Raising a lower bound one three-body moment at a time: 6 electrons in 5 orbitals of oxamide with the three bonds at N5 in one plane

Oxamide (C₂H₄N₂O₂, SMILES NC(=O)C(N)=O, with its heavy atoms numbered from the left), with the three bonds at N5 in one plane. Bond lengths in Å: N1–C2, C4–N5 1.34; C2–O3, C4–O6 1.21. We keep 6 electrons in 5 localized RHF/6-31G orbitals, and freeze the other 40. Filled in the mean field: 1 = π(C4–O6), 2 = π(C2–O3), 3 = p(N1). Empty: 4 = π*(N5–C4–O6), 5 = π*(N1–C2–O3).

Let a_p and b_p remove an up and a down electron from orbital p, and E_pq = a_p†a_q + b_p†b_q. Then H = Σ h_pq E_pq + ½ Σ (pq|rs) (E_pq E_rs − δ_qr E_ps) is defined by these rounded integrals, with h_pq = h_qp and (pq|rs) = (qp|rs) = (rs|pq). Any others are set to zero. That can drop small repulsion integrals, apart from their mean field, which we add to h. With that and the rounding, this H is only a model of the active space. Energies are in millihartree.
h11 = −1902, h22 = −2028, h33 = −2009, h44 = −1445, h55 = −1719, h12 = −23, h13 = −24, h14 = −29, h15 = 20, h23 = −90, h24 = −9, h25 = 51, h34 = −6, h35 = 29, h45 = −74
(11|11) = 602, (11|22) = 181, (11|33) = 201, (11|44) = 487, (11|55) = 216, (22|22) = 602, (22|33) = 270, (22|44) = 216, (22|55) = 487, (33|33) = 587, (33|44) = 207, (33|55) = 380, (44|44) = 530, (44|55) = 251, (55|55) = 530
(14|14) = 135, (15|15) = 3, (23|23) = 12, (24|24) = 3, (25|25) = 135, (35|35) = 73, (45|45) = 3
(11|12) = −5, (11|13) = −9, (11|14) = 107, (11|15) = 26, (11|23) = 11, (11|24) = −18, (11|25) = −28, (11|34) = −14, (11|35) = −9, (22|12) = −5, (22|13) = 6, (22|14) = −28, (22|15) = −18, (22|23) = −15, (22|24) = 26, (22|25) = 107, (22|34) = 4, (22|35) = −73, (33|12) = 4, (33|14) = −11, (33|15) = −11, (33|24) = 5, (33|25) = −57, (33|34) = 19, (33|35) = 99, (44|12) = 4, (44|14) = −25, (44|15) = 19, (44|23) = 13, (44|24) = −19, (44|25) = −32, (44|34) = −13, (44|35) = −20, (44|45) = −12, (55|12) = 4, (55|13) = 6, (55|14) = −32, (55|15) = −19, (55|23) = 17, (55|24) = 19, (55|25) = −25, (55|34) = 9, (55|35) = −52, (55|45) = −12
(12|14) = −9, (12|25) = −9, (13|14) = −8, (13|35) = −4, (14|15) = 6, (14|23) = −3, (14|25) = 4, (14|35) = 8, (14|45) = 10, (15|35) = 3, (23|25) = −36, (23|35) = −12, (23|45) = −4, (24|25) = 6, (24|35) = −4, (25|34) = −4, (25|45) = 10, (34|35) = 4, (35|45) = 5

E₀ is the lowest energy of this finite-basis H for N↑ = 3 up and N↓ = 3 down electrons. Write u_p = a_p†a_p and d_p = b_p†b_p for the occupations. ⟨H⟩ is linear in the moments, the expectation values of normal-ordered products, which make up the reduced density matrices (RDMs). As H is real, we can take the state to be real, so that a product and its adjoint have the same moment. We also average every state over exchanging up and down, so that ⟨d1⟩ = ⟨u1⟩ and so on. Minimizing ⟨H⟩ over all values of the moments that meet a chosen set of necessary conditions is a semidefinite program, and gives a lower bound (the variational 2-RDM method, or bootstrap).

The N-representability conditions that we impose are:
- Sum rules: ⟨(N↑ − 3)X⟩ = ⟨(N↓ − 3)X⟩ = 0, where X is 1, a_p†a_q or b_p†b_q.
- Products of occupations have the moments of some probability distribution over determinants. Any other moment has the box bounds ±0.5.
- The square O†O has ⟨O†O⟩ ≥ 0 for every real combination O of the operators in a chosen basis, so that their moment matrix ⟨A†B⟩ is positive semidefinite. It has a block for each way of changing N↑ and N↓, up to exchanging them: a†a (with b†b and 1), a†b, aa, ba, a†a†, a†b†, a and a†. Complete blocks give the P (pair), Q (hole pair) and G (particle–hole) conditions.

This H is small enough to diagonalize, so we do that first. To make a trial state, we take the main kets of the exact lowest state, and optimize and round their amplitudes. This trial state, which we don't normalize, gives an upper bound. In its kets, pq creates the singlet pair a_p†b_q† + a_q†b_p†, and pp creates a_p†b_p†.
ψ = 200|11 22 33⟩ − 29|11 33 55⟩ − 29|22 33 44⟩ − 12|11 22 55⟩ − 6|11 25 33⟩ − 6|14 22 33⟩ + 4|33 44 55⟩ − 3|11 23 55⟩ − 3|11 33 45⟩ − 3|22 33 45⟩ − 2|11 22 45⟩ − 2|11 23 45⟩ + 2|22 44 55⟩ − |14 22 35⟩
Its energy is U ≈ −7546.710, and its correlation energy, counted from its first ket, is 44. The orbitals hold 1.96, 1.96, 1.99, 0.04 and 0.05 electrons. By the gap we mean U minus the lower bound, and by a gain or loss a rise or fall of the lower bound.

Let T be a product that moves one or two electrons, and let Π project on a pattern of occupations of some spin orbitals that T leaves alone, its spectators. The Cauchy–Schwarz inequality gives |⟨ΠT⟩| ≤ √(⟨ΠT†T⟩⟨ΠTT†⟩), which is the condition from a 2×2 moment matrix. For T = a1†a2, say, T†T = u2(1 − u1) and TT† = u1(1 − u2). So the right side has the probabilities of the determinants that ΠT acts on and leads to, and our distribution gives both. With one spectator for a T that moves two electrons, or two for a T that moves one, the left sides for all the patterns share a single new three-body moment z: the average of T times the spectators' occupations. Each confines z to an interval, and if the intervals don't meet, the minimizer is ruled out.

We start with these operators in the basis:
Complete blocks: aa, ba, a†a†, a†b†
The bound is then −7554.69.

At each step we add one three-body moment with its inequalities. A candidate's conflict is the highest lower end of its intervals minus the lowest upper end, which is never positive in a true state. We work it out for every new moment whose patterns can all occur. Where it is positive, we shortlist the moments with the largest conflicts, the best by a cheap score that uses ψ, and a few at random. We try each candidate by solving again, and keep the best. Those that we show or work through are picked afterwards: the winner, and a random sample of the others. Choices are made before rounding, and ties or very near ties are broken arbitrarily. Gains, losses and computed bounds follow from the rounded gaps, so a very small gain or loss shows as zero. Moments, matrix entries, weights and other diagnostics are each rounded from unrounded values, so they can disagree in the last digits, or show as zero when small. Numbers are computed in floating point unless they are called proved. Proved bounds are rounded outwards, and the windows between them come from the printed numbers, as do percentages. By the minimizer we mean the optimal moments, taken near their analytic centre if they aren't unique.

Step 1. The gap is 7.98. We try 19 candidates, and show 10.
The off-diagonal moments that lower the minimizer's energy most, relative to ψ, are ⟨d3a3†a5⟩ = −0.016 (0.000 in ψ; coefficient 396 in ⟨H⟩, counting every term with this moment), ⟨d2a2†a5⟩ = −0.041 (−0.029 in ψ; coefficient 428 in ⟨H⟩), ⟨a2†b2†b5a5⟩ = −0.154 (−0.141 in ψ; coefficient 270 in ⟨H⟩) and ⟨a3†b3†b5a5⟩ = −0.081 (−0.058 in ψ; coefficient 146 in ⟨H⟩).
The minimizer's likeliest determinants, leaving out mirror images, have these probabilities (and in ψ): u1u2u3d1d2d3 0.95 (0.95), u1u3u5d1d3d5 0.016 (0.020), u2u3u4d2d3d4 0.011 (0.020), u3u4u5d3d4d5 0.0059 (0.0004), u2u4u5d2d4d5 0.0037 (0.0001), u1u2u5d1d2d5 0.0021 (0.0034), u1u3u4d1d3d4 0.0017 (0.0000).
(a) Take T = a2†a5 and z = ⟨u1d5T⟩. The minimizer has ⟨T⟩ = −0.034 (−0.024 in ψ; coefficient 204 in ⟨H⟩), ⟨u1T⟩ = −0.038 (−0.024 in ψ; coefficient −112 in ⟨H⟩) and ⟨d5T⟩ = 0.007 (0.0041 in ψ; coefficient −100 in ⟨H⟩).
For u1 = 1 and d5 = 1, |z| ≤ √(0.017 × 0.00016) = 0.002.
For u1 = 1 and d5 = 0, |⟨u1T⟩ − z| ≤ √(0.00018 × 0.95) = 0.013, so −0.051 ≤ z ≤ −0.025.
For u1 = 0 and d5 = 1, |⟨d5T⟩ − z| ≤ √(0.0063 × 0.000064) = 0.001, so 0.006 ≤ z ≤ 0.008.
For u1 = 0 and d5 = 0, |⟨T⟩ − ⟨u1T⟩ − ⟨d5T⟩ + z| ≤ √(0 × 0.012) = 0.000, so 0.003 ≤ z ≤ 0.003.
The conflict is 0.031, and adding z gains 0.32.
(b) Take T = a1†b3†b5a4 and z = ⟨u5T⟩. The minimizer has ⟨T⟩ = −0.063 (0.00 in ψ; coefficient 32 in ⟨H⟩).
For u5 = 1, |z| ≤ √(0.0041 × 0.000075) = 0.001.
For u5 = 0, |⟨T⟩ − z| ≤ √(0 × 0.95) = 0.000, so −0.063 ≤ z ≤ −0.063.
The conflict is 0.062, and adding z gains 0.62.
Other candidates:
T | spectators | conflict | gain
a2†a5 | d2, d4 | 0.032 | 0.41
a2†a5 | d2, d5 | 0.036 | 0.42
a2†a5 | d3, d5 | 0.032 | 0.36
a1†a2†a5a4 | d2 | 0.058 | 0.31
a4†a5 | u2, d5 | 0.0056 | 0.37
a1†b1†b4a4 | u5 | 0.030 | 1.29
a1†b3†b1a5 | d2 | 0.00023 | 0.00
a2†b3†b4a4 | u3 | 0.00028 | 0.00
We keep T = a1†b1†b4a4 with spectator u5.

Step 2. The gap is 6.69. We try 15 candidates, and show 10.
(a) Take T = a2†a5 and z = ⟨d2d4T⟩. The minimizer has ⟨T⟩ = −0.034 (−0.024 in ψ; coefficient 204 in ⟨H⟩), ⟨d2T⟩ = −0.040 (−0.029 in ψ; coefficient 428 in ⟨H⟩) and ⟨d4T⟩ = 0.001 (0.0000 in ψ; coefficient −128 in ⟨H⟩).
For d2 = 1 and d4 = 1, |z| ≤ √(0.00053 × 0.022) = 0.003.
For d2 = 1 and d4 = 0, |⟨d2T⟩ − z| ≤ √(0 × 0.94) = 0.000, so −0.040 ≤ z ≤ −0.040.
For d2 = 0 and d4 = 1, |⟨d4T⟩ − z| ≤ √(0.0029 × 0.00064) = 0.001, so 0.000 ≤ z ≤ 0.002.
For d2 = 0 and d4 = 0, |⟨T⟩ − ⟨d2T⟩ − ⟨d4T⟩ + z| ≤ √(0.021 × 0) = 0.000, so −0.005 ≤ z ≤ −0.005.
The conflict is 0.040, and adding z gains 0.30.
(b) Take T = a1†a3†a5a4 and z = ⟨d5T⟩. The minimizer has ⟨T⟩ = −0.052 (0.00 in ψ; coefficient 32 in ⟨H⟩).
For d5 = 1, |z| ≤ √(0.0031 × 0) = 0.000.
For d5 = 0, |⟨T⟩ − z| ≤ √(0 × 0.94) = 0.000, so −0.052 ≤ z ≤ −0.052.
The conflict is 0.052, and adding z gains 0.54.
Other candidates:
T | spectators | conflict | gain
a1†a4 | u2, d4 | 0.0085 | 0.00
a1†a4 | u5, d4 | 0.045 | 0.45
a1†a4 | d1, d5 | 0.047 | 0.44
a1†a4 | d4, d5 | 0.046 | 0.43
a2†a5 | d2, d3 | 0.040 | 0.30
a2†a5 | d4, d5 | 0.042 | 0.39
a1†b3†b5a4 | u3 | 0.050 | 0.20
a1†b4†b2a3 | u5 | 0.00024 | 0.00
We keep T = a1†a3†a5a4 with spectator d5.

Step 3. The gap is 6.15. We try 16 candidates, and show 9.
(a) Take T = a1†a4 and z = ⟨u5d1T⟩. The minimizer has ⟨T⟩ = −0.034 (−0.024 in ψ; coefficient −116 in ⟨H⟩), ⟨d1T⟩ = −0.041 (−0.029 in ψ; coefficient 428 in ⟨H⟩) and ⟨u5T⟩ = 0.005 (0.000 in ψ; coefficient −128 in ⟨H⟩).
For u5 = 1 and d1 = 1, |z| ≤ √(0.0021 × 0.025) = 0.007.
For u5 = 1 and d1 = 0, |⟨u5T⟩ − z| ≤ √(0.0020 × 0.0021) = 0.002, so 0.003 ≤ z ≤ 0.007.
For u5 = 0 and d1 = 1, |⟨d1T⟩ − z| ≤ √(0 × 0.94) = 0.000, so −0.041 ≤ z ≤ −0.041.
For u5 = 0 and d1 = 0, |⟨T⟩ − ⟨d1T⟩ − ⟨u5T⟩ + z| ≤ √(0.021 × 0.0000082) = 0.000, so −0.002 ≤ z ≤ −0.002.
The conflict is 0.044, and adding z gains 0.33.
(b) Take T = a2†a5 and z = ⟨d4d5T⟩. The minimizer has ⟨T⟩ = −0.034 (−0.024 in ψ; coefficient 204 in ⟨H⟩), ⟨d4T⟩ = 0.001 (0.0000 in ψ; coefficient −128 in ⟨H⟩) and ⟨d5T⟩ = 0.007 (0.0041 in ψ; coefficient −100 in ⟨H⟩).
For d4 = 1 and d5 = 1, |z| ≤ √(0.0025 × 0.00083) = 0.001.
For d4 = 1 and d5 = 0, |⟨d4T⟩ − z| ≤ √(0.00085 × 0.021) = 0.004, so −0.003 ≤ z ≤ 0.005.
For d4 = 0 and d5 = 1, |⟨d5T⟩ − z| ≤ √(0.021 × 0.00057) = 0.003, so 0.004 ≤ z ≤ 0.010.
For d4 = 0 and d5 = 0, |⟨T⟩ − ⟨d4T⟩ − ⟨d5T⟩ + z| ≤ √(0 × 0.94) = 0.000, so 0.042 ≤ z ≤ 0.042.
The conflict is 0.041, and adding z gains 0.45.
Other candidates:
T | spectators | conflict | gain
a1†a4 | u5, d4 | 0.043 | 0.31
a1†a4 | d4, d5 | 0.041 | 0.22
a2†a5 | u1, d2 | 0.033 | 0.22
a2†a5 | d2, d3 | 0.041 | 0.35
a2†a5 | d2, d4 | 0.020 | 0.29
a2†a5 | d2, d5 | 0.035 | 0.28
a1†a2†a5a4 | d5 | 0.047 | 0.32
We keep T = a2†a5 with spectators d4 and d5.

Step 4. The gap is 5.70. We try 15 candidates, and show 8.
The minimizer's likeliest determinants, leaving out mirror images, have these probabilities (and in ψ): u1u2u3d1d2d3 0.94 (0.95), u2u3u4d2d3d4 0.020 (0.020), u1u3u5d1d3d5 0.018 (0.020), u1u2u5d1d2d5 0.0044 (0.0034), u1u3u5d3d4d5 0.0014 (0.0000), u3u4u5d3d4d5 0.0010 (0.0004), u1u2u3d1d3d5 0.0010 (0.0009).
(a) Take T = a1†a4 and z = ⟨u5d1T⟩. The minimizer has ⟨T⟩ = −0.034 (−0.024 in ψ; coefficient −116 in ⟨H⟩), ⟨d1T⟩ = −0.040 (−0.029 in ψ; coefficient 428 in ⟨H⟩) and ⟨u5T⟩ = 0.005 (0.000 in ψ; coefficient −128 in ⟨H⟩).
For u5 = 1 and d1 = 1, |z| ≤ √(0.0025 × 0.024) = 0.008.
For u5 = 1 and d1 = 0, |⟨u5T⟩ − z| ≤ √(0.0021 × 0.0023) = 0.002, so 0.003 ≤ z ≤ 0.007.
For u5 = 0 and d1 = 1, |⟨d1T⟩ − z| ≤ √(0 × 0.95) = 0.000, so −0.040 ≤ z ≤ −0.040.
For u5 = 0 and d1 = 0, |⟨T⟩ − ⟨d1T⟩ − ⟨u5T⟩ + z| ≤ √(0.021 × 0) = 0.000, so −0.001 ≤ z ≤ −0.001.
The conflict is 0.043, and adding z gains 0.30.
(b) Take T = a1†b2†b5a4 and z = ⟨u2T⟩. The minimizer has ⟨T⟩ = −0.036 (0.00 in ψ; coefficient 16 in ⟨H⟩).
For u2 = 1, |z| ≤ √(0 × 0.94) = 0.000.
For u2 = 0, |⟨T⟩ − z| ≤ √(0.0024 × 0.0010) = 0.002, so −0.038 ≤ z ≤ −0.034.
The conflict is 0.034, and adding z gains 0.06.
Other candidates:
T | spectators | conflict | gain
a1†a4 | u2, d1 | 0.016 | 0.02
a1†a4 | u2, d4 | 0.020 | 0.03
a1†a2†a5a4 | d5 | 0.047 | 0.18
a3†a5 | u1, d5 | 0.025 | 0.06
a3†a5 | d4, d5 | 0.023 | 0.05
a4†a5 | u1, d1 | 0.0040 | 0.19
We keep T = a1†a4 with spectators u5 and d1.

Step 5. The gap is 5.40. We try 14 candidates, and show 6.
(a) Take T = a2†a3 and z = ⟨d2d4T⟩. The minimizer has ⟨T⟩ = 0.0055 (0.0034 in ψ; coefficient −360 in ⟨H⟩), ⟨d2T⟩ = 0.0037 (0.0010 in ψ; coefficient −60 in ⟨H⟩) and ⟨d4T⟩ = −0.0046 (0.000 in ψ; coefficient 52 in ⟨H⟩).
For d2 = 1 and d4 = 1, |z| ≤ √(0 × 0.0017) = 0.0000.
For d2 = 1 and d4 = 0, |⟨d2T⟩ − z| ≤ √(0.00185 × 0.0054) = 0.0032, so 0.0005 ≤ z ≤ 0.0069.
For d2 = 0 and d4 = 1, |⟨d4T⟩ − z| ≤ √(0.0024 × 0.00031) = 0.0009, so −0.0055 ≤ z ≤ −0.0037.
For d2 = 0 and d4 = 0, |⟨T⟩ − ⟨d2T⟩ − ⟨d4T⟩ + z| ≤ √(0.020 × 0) = 0.0000, so −0.0064 ≤ z ≤ −0.0064.
The conflict is 0.0069, and adding z gains 0.33.
(b) Take T = a1†b3†b5a4 and z = ⟨d4T⟩. The minimizer has ⟨T⟩ = −0.0408 (0.00 in ψ; coefficient 32 in ⟨H⟩).
For d4 = 1, |z| ≤ √(0.00122 × 0.0018) = 0.0015.
For d4 = 0, |⟨T⟩ − z| ≤ √(0.000446 × 0.943) = 0.0205, so −0.0613 ≤ z ≤ −0.0203.
The conflict is 0.0188, and adding z gains 0.10.
Other candidates:
T | spectators | conflict | gain
a1†a2†a5a4 | d5 | 0.039 | 0.17
a3†a5 | u1, d5 | 0.024 | 0.06
a3†a5 | d2, d5 | 0.0013 | 0.04
a3†a5 | d4, d5 | 0.022 | 0.06
We keep T = a2†a3 with spectators d2 and d4.

Step 6. The gap is 5.07. We try 15 candidates, and show 8.
Take T = a3†b3†b5a5 and z = ⟨u1T⟩. The minimizer has ⟨T⟩ = −0.0736 (−0.058 in ψ; coefficient 146 in ⟨H⟩).
For u1 = 1, |z| ≤ √(0.003669 × 0.944) = 0.0589.
For u1 = 0, |⟨T⟩ − z| ≤ √(0.00111 × 0.0215) = 0.0049, so −0.0785 ≤ z ≤ −0.0687.
The conflict is 0.0098, and adding z gains 0.10.
Other candidates:
T | spectators | conflict | gain
a1†a2†a5a4 | d2 | 0.026 | 0.14
a3†a5 | d4, d5 | 0.025 | 0.10
a4†a5 | u1, d1 | 0.0031 | 0.20
a1†b3†b5a4 | u5 | 0.020 | 0.09
a1†b3†b5a4 | d1 | 0.021 | 0.07
a3†b3†b5a5 | u4 | 0.012 | 0.13
a1†b5†b1a5 | u4 | 0.0048 | 0.01
We keep T = a4†a5 with spectators u1 and d1.

Step 7. The gap is 4.87. We try 14 candidates, and show 10.
The minimizer's likeliest determinants, leaving out mirror images, have these probabilities (and in ψ): u1u2u3d1d2d3 0.94 (0.95), u1u3u5d1d3d5 0.020 (0.020), u2u3u4d2d3d4 0.020 (0.020), u1u2u5d1d2d5 0.0036 (0.0034), u1u2u3d2d3d4 0.0014 (0.0009), u3u4u5d3d4d5 0.0013 (0.0004), u1u2u3d1d3d5 0.0010 (0.0009).
(a) Take T = a1†b2†b5a4 and z = ⟨d1T⟩. The minimizer has ⟨T⟩ = −0.024 (0.000 in ψ; coefficient 16 in ⟨H⟩).
For d1 = 1, |z| ≤ √(0 × 0.94) = 0.000.
For d1 = 0, |⟨T⟩ − z| ≤ √(0.0014 × 0.0014) = 0.001, so −0.025 ≤ z ≤ −0.023.
The conflict is 0.023, and adding z gains 0.03.
(b) Take T = a1†b3†b5a4 and z = ⟨d1T⟩. The minimizer has ⟨T⟩ = −0.039 (−0.005 in ψ; coefficient 32 in ⟨H⟩).
For d1 = 1, |z| ≤ √(0.00023 × 0.95) = 0.015.
For d1 = 0, |⟨T⟩ − z| ≤ √(0.0016 × 0.0014) = 0.001, so −0.040 ≤ z ≤ −0.038.
The conflict is 0.023, and adding z gains 0.14.
Other candidates:
T | spectators | conflict | gain
a2†a5 | u1, d4 | 0.0024 | 0.02
a1†a2†a5a4 | d4 | 0.022 | 0.12
a1†a2†a5a4 | d5 | 0.037 | 0.24
a3†a5 | u1, d5 | 0.012 | 0.02
a3†a5 | u4, d5 | 0.011 | 0.02
a1†b2†b5a4 | u5 | 0.023 | 0.06
a1†b3†b5a4 | d4 | 0.022 | 0.14
a2†b4†b2a5 | d1 | 0.0015 | 0.01
We keep T = a1†a2†a5a4 with spectator d5.

Step 8. The gap is 4.63. We try 16 candidates, and show 11.
(a) Take T = a1†b2†b5a4 and z = ⟨u5T⟩. The minimizer has ⟨T⟩ = −0.0195 (0.000 in ψ; coefficient 16 in ⟨H⟩).
For u5 = 1, |z| ≤ √(0.00057 × 0.0011) = 0.0008.
For u5 = 0, |⟨T⟩ − z| ≤ √(0 × 0.94) = 0.0000, so −0.0195 ≤ z ≤ −0.0195.
The conflict is 0.0187, and adding z gains 0.02.
(b) Take T = a1†b3†b5a4 and z = ⟨d4T⟩. The minimizer has ⟨T⟩ = −0.041 (0.00 in ψ; coefficient 32 in ⟨H⟩).
For d4 = 1, |z| ≤ √(0.0021 × 0.0021) = 0.002.
For d4 = 0, |⟨T⟩ − z| ≤ √(0 × 0.94) = 0.000, so −0.041 ≤ z ≤ −0.041.
The conflict is 0.039, and adding z gains 0.22.
Other candidates:
T | spectators | conflict | gain
a3†a5 | u1, d5 | 0.0091 | 0.01
a3†a5 | d3, d4 | 0.0056 | 0.00
a3†a5 | d4, d5 | 0.025 | 0.13
a1†a3†a5a4 | d1 | 0.015 | 0.04
a1†a3†a5a4 | d4 | 0.024 | 0.08
a1†b3†b5a4 | u3 | 0.013 | 0.03
a1†b3†b5a4 | d1 | 0.039 | 0.21
a3†b3†b5a5 | u1 | 0.0085 | 0.05
a3†b4†b5a5 | d1 | 0.00087 | 0.00
We keep T = a1†b3†b5a4 with spectator d4.

Step 9. The gap is 4.41. We try 15 candidates, and show 6.
(a) Take T = a3†a5 and z = ⟨d4d5T⟩. The minimizer has ⟨T⟩ = −0.021 (0.000 in ψ; coefficient 116 in ⟨H⟩), ⟨d4T⟩ = 0.002 (0.0001 in ψ; coefficient −80 in ⟨H⟩) and ⟨d5T⟩ = 0.004 (0.000 in ψ; coefficient −208 in ⟨H⟩).
For d4 = 1 and d5 = 1, |z| ≤ √(0.0011 × 0.00091) = 0.001.
For d4 = 1 and d5 = 0, |⟨d4T⟩ − z| ≤ √(0.0014 × 0.021) = 0.005, so −0.003 ≤ z ≤ 0.007.
For d4 = 0 and d5 = 1, |⟨d5T⟩ − z| ≤ √(0.0040 × 0.0019) = 0.003, so 0.001 ≤ z ≤ 0.007.
For d4 = 0 and d5 = 0, |⟨T⟩ − ⟨d4T⟩ − ⟨d5T⟩ + z| ≤ √(0 × 0.94) = 0.000, so 0.027 ≤ z ≤ 0.027.
The conflict is 0.026, and adding z gains 0.13.
(b) Take T = a2†b3†b4a5 and z = ⟨u4T⟩. The minimizer has ⟨T⟩ = 0.0194 (0.010 in ψ; coefficient −16 in ⟨H⟩).
For u4 = 1, |z| ≤ √(0.00011 × 0.0012) = 0.0004.
For u4 = 0, |⟨T⟩ − z| ≤ √(0 × 0.94) = 0.0000, so 0.0194 ≤ z ≤ 0.0194.
The conflict is 0.0190, and adding z gains 0.02.
Other candidates:
T | spectators | conflict | gain
a1†b2†b5a4 | d1 | 0.028 | 0.09
a1†b2†b5a4 | d4 | 0.028 | 0.10
a1†b3†b4a3 | d2 | 0.00050 | 0.00
a3†b3†b5a5 | u1 | 0.0090 | 0.05
We keep T = a3†a5 with spectators d4 and d5.

Step 10. The gap is 4.28. We try 15 candidates, and show 10.
The minimizer's likeliest determinants, leaving out mirror images, have these probabilities (and in ψ): u1u2u3d1d2d3 0.94 (0.95), u1u3u5d1d3d5 0.021 (0.020), u2u3u4d2d3d4 0.020 (0.020), u1u2u5d1d2d5 0.0026 (0.0034), u1u2u3d2d3d4 0.0012 (0.0009), u1u2u3d1d3d5 0.0012 (0.0009), u3u4u5d3d4d5 0.0011 (0.0004).
(a) Take T = a2†b3†b4a5 and z = ⟨u4T⟩. The minimizer has ⟨T⟩ = 0.0187 (0.010 in ψ; coefficient −16 in ⟨H⟩).
For u4 = 1, |z| ≤ √(0.00012 × 0.0012) = 0.0004.
For u4 = 0, |⟨T⟩ − z| ≤ √(0 × 0.94) = 0.0000, so 0.0187 ≤ z ≤ 0.0187.
The conflict is 0.0183, and adding z gains 0.02.
(b) Take T = a3†b3†b5a5 and z = ⟨u1T⟩. The minimizer has ⟨T⟩ = −0.0690 (−0.058 in ψ; coefficient 146 in ⟨H⟩).
For u1 = 1, |z| ≤ √(0.003399 × 0.944) = 0.0566.
For u1 = 0, |⟨T⟩ − z| ≤ √(0.00092 × 0.0215) = 0.0044, so −0.0734 ≤ z ≤ −0.0646.
The conflict is 0.0080, and adding z gains 0.04.
Other candidates:
T | spectators | conflict | gain
a1†a5 | d1, d4 | 0.0017 | 0.05
a1†a2†a5a4 | d1 | 0.015 | 0.00
a1†a2†a5a4 | d4 | 0.015 | 0.00
a4†a5 | d1, d5 | 0.0050 | 0.11
a1†b1†b5a4 | d4 | 0.014 | 0.04
a1†b2†b1a5 | d4 | 0.0015 | 0.00
a1†b2†b5a4 | d4 | 0.030 | 0.12
a3†b3†b5a5 | u4 | 0.0086 | 0.05
We keep T = a1†b2†b5a4 with spectator d4.

With 10 three-body moments, the bound is −7550.87 and the gap is 4.16. We stop here to keep the program small. This is what each of the earlier moments is now worth:
T | spectators | gain when added | loss if removed now
a1†b1†b4a4 | u5 | 1.29 | 0.41
a1†a3†a5a4 | d5 | 0.54 | 0.66
a2†a5 | d4, d5 | 0.45 | 0.57
a1†a4 | u5, d1 | 0.30 | 0.66
a2†a3 | d2, d4 | 0.33 | 0.28
a4†a5 | u1, d1 | 0.20 | 0.23
a1†a2†a5a4 | d5 | 0.24 | 0.35
a1†b3†b5a4 | d4 | 0.22 | 0.31
a3†a5 | d4, d5 | 0.13 | 0.15
For comparison, complete P, Q and G conditions with our distribution over determinants but none of these inequalities would leave a gap of 0.660. Adding the T1 and T2 conditions as well, ⟨O†O + OO†⟩ ≥ 0 for every cubic O, would leave 0.369.

The sum-of-squares certificate for the conditions that we chose, rounded to rational numbers and verified in exact arithmetic, proves E₀ ≥ −7550.87.

With the trial state, we have proved −7550.87 ≤ E₀ ≤ −7546.70, a window of 4.17, or 9.5% of ψ's correlation energy. Our earlier diagonalization gave E₀ ≈ −7547.08, so the lower bound is off by 3.79 and the upper by 0.38.